A moment hierarchy for spins 3/2 on a polyhedron of 14 triangles and 6 pentagons

All 18 sites have spin s = 3/2. H = Σ J Sᵢ·Sⱼ over 36 bonds:
J = 1 on the path 1–2–…–15, 1–12, 1–14, 2–7, 2–8, 2–14, 2–15, 3–5, 4–12, 6–8, 6–9, 6–10, 6–11, 8–15, 8–16, 10–12, 10–13, 10–17, 12–14, 14–18, 16–17, 16–18, 17–18
It has 6.9×10¹⁰ states and 12 site symmetries. Enclose its ground-state energy E₀.

Bounds are rounded outwards (lower ones down, upper ones up). Gaps and percentages come from the printed bounds.

Luttinger–Tisza. As a matrix, J + diag(μ) ⪰ 0 for μ = 2.01 on {1,7,9,11,13,15}, 2.79 on {2,6,8,10,12,14} and 1.57 on {3,4,5,16,17,18}. Then H + ½Σ μSᵢ² is a sum of squares, and E₀ ≥ −½Σ μ s(s+1) = −½(6×2.01×3.75 + 6×2.79×3.75 + 6×1.57×3.75) ≥ −71.663. With s² instead, unentangled states have ⟨H⟩ ≥ −42.998.

Or split H into solvable pieces and their symmetry images, and add up the minima. S(A) sums the spins on the sites A:
  0.25 S(1,2,14)² ≥ 0.25×(1/2)×(3/2) = 0.1875 [12 images]
  0.5 S₂·S(1,3) ≥ −0.5×(3/2)×(3 + 1) = −3 [12 images]
  0.5 S(3,4,5)² ≥ 0.5×(1/2)×(3/2) = 0.375; likewise S(16,17,18)²
Pairs in several pieces get their full J: 2×0.5 = 1 on 1–2, 1–14, 2–3, 2–8 (and pairs equivalent by symmetry). Subtract the squares' s(s+1) terms, 12×3.75 = 45. So E₀ ≥ 12×0.1875 − 12×3 + 2×0.375 − 45 = −78.

Matrix-product states of spin 3 keeping 10, 30, 100 and 300 multiplets (50 s) certify E₀ ≤ −50.321, −52.569, −53.482 and −53.776. From below, minimize ⟨H⟩ over moments that obey ⟨O†O⟩ ≥ 0 for O in a growing span of operators, and two commutator conditions that any ground state meets. Quadratics are Sᵢ·Sⱼ, Sᵢ×Sⱼ and the symmetric traceless tensors SᵢᵃSⱼᵇ (also with i = j). Gaps are relative to the best trial energy, −53.776:
  the identity and the 18 spins, which is Luttinger–Tisza with the best μ (21 moments, <0.1 s): E₀ ≥ −71.352, gap 33%
  + quadratics on the 36 bonds (257 moments, 0.1 s): E₀ ≥ −57.930, gap 7.7%
  + quadratics on 108 pairs within distance 2 (988 moments, 2 s): E₀ ≥ −56.743, gap 5.5%
  + quadratics on all 153 pairs (1116 moments, 3 s): E₀ ≥ −56.382, gap 4.8%
  + ⟨[H, Sᵢ·Sⱼ×Sₖ]⟩ = 0 (1116 moments, 3 s): E₀ ≥ −56.253, gap 4.6%
  + ⟨[O†, [H, O]]⟩ ≥ 0 (1116 moments, 10 s): E₀ ≥ −55.968, gap 4.1%
So −3.1094 ≤ E₀/18 ≤ −2.9875. Entanglement gains at least −42.998 + 53.776 = 10.778, and the enclosure's width, 2.192, is 20% of that.

The quadratics gain 14.97 in reaching −56.382. That bound falls to −58.294 (13% of the gain lost) without Sᵢ·Sⱼ, falls to −67.864 (77% of the gain lost) without Sᵢ×Sⱼ and falls to −56.424 (under 1% of the gain lost) without the tensors.

Uncertified mean ⟨Sᵢ·Sⱼ⟩ in the last relaxation (trial state in brackets), for 63 of the 153 pairs:
  distance 1: −2.10 (−2.13) on 12 pairs like 1–2, −1.54 (−1.93) on 6 pairs like 1–14, −2.25 (−2.10) on 6 pairs like 2–3, 0.16 (0.80) on 6 pairs like 2–8, −1.49 (−1.47) on 6 pairs like 3–4
  distance 2: 0.73 (0.58) on 12 pairs like 1–3, 1.46 (1.61) on 6 pairs like 1–7
  distance 3: −0.49 (−0.19) on 6 pairs like 1–5
  distance 4: −0.10 (0.14) on 3 pairs like 3–17
The pieces' gap of 45% arises as the trial state's unrounded correlations give 0.25 S(1,2,14)² ≈ 1.18 against 0.1875, 0.5 S₂·S(1,3) ≈ −2.11 against −3 and 0.5 S(3,4,5)² ≈ 1.21 against 0.375.

With ⟨H⟩ at most the trial energy, quadratics and commutators certify that in any ground state ⟨Sᵢ·Sⱼ⟩, averaged over the 6 pairs like 2–8, is in [−1.46, 1.61], which leaves its sign open. Likewise S(S+1) ≤ 52.2, so the total spin is at most 6.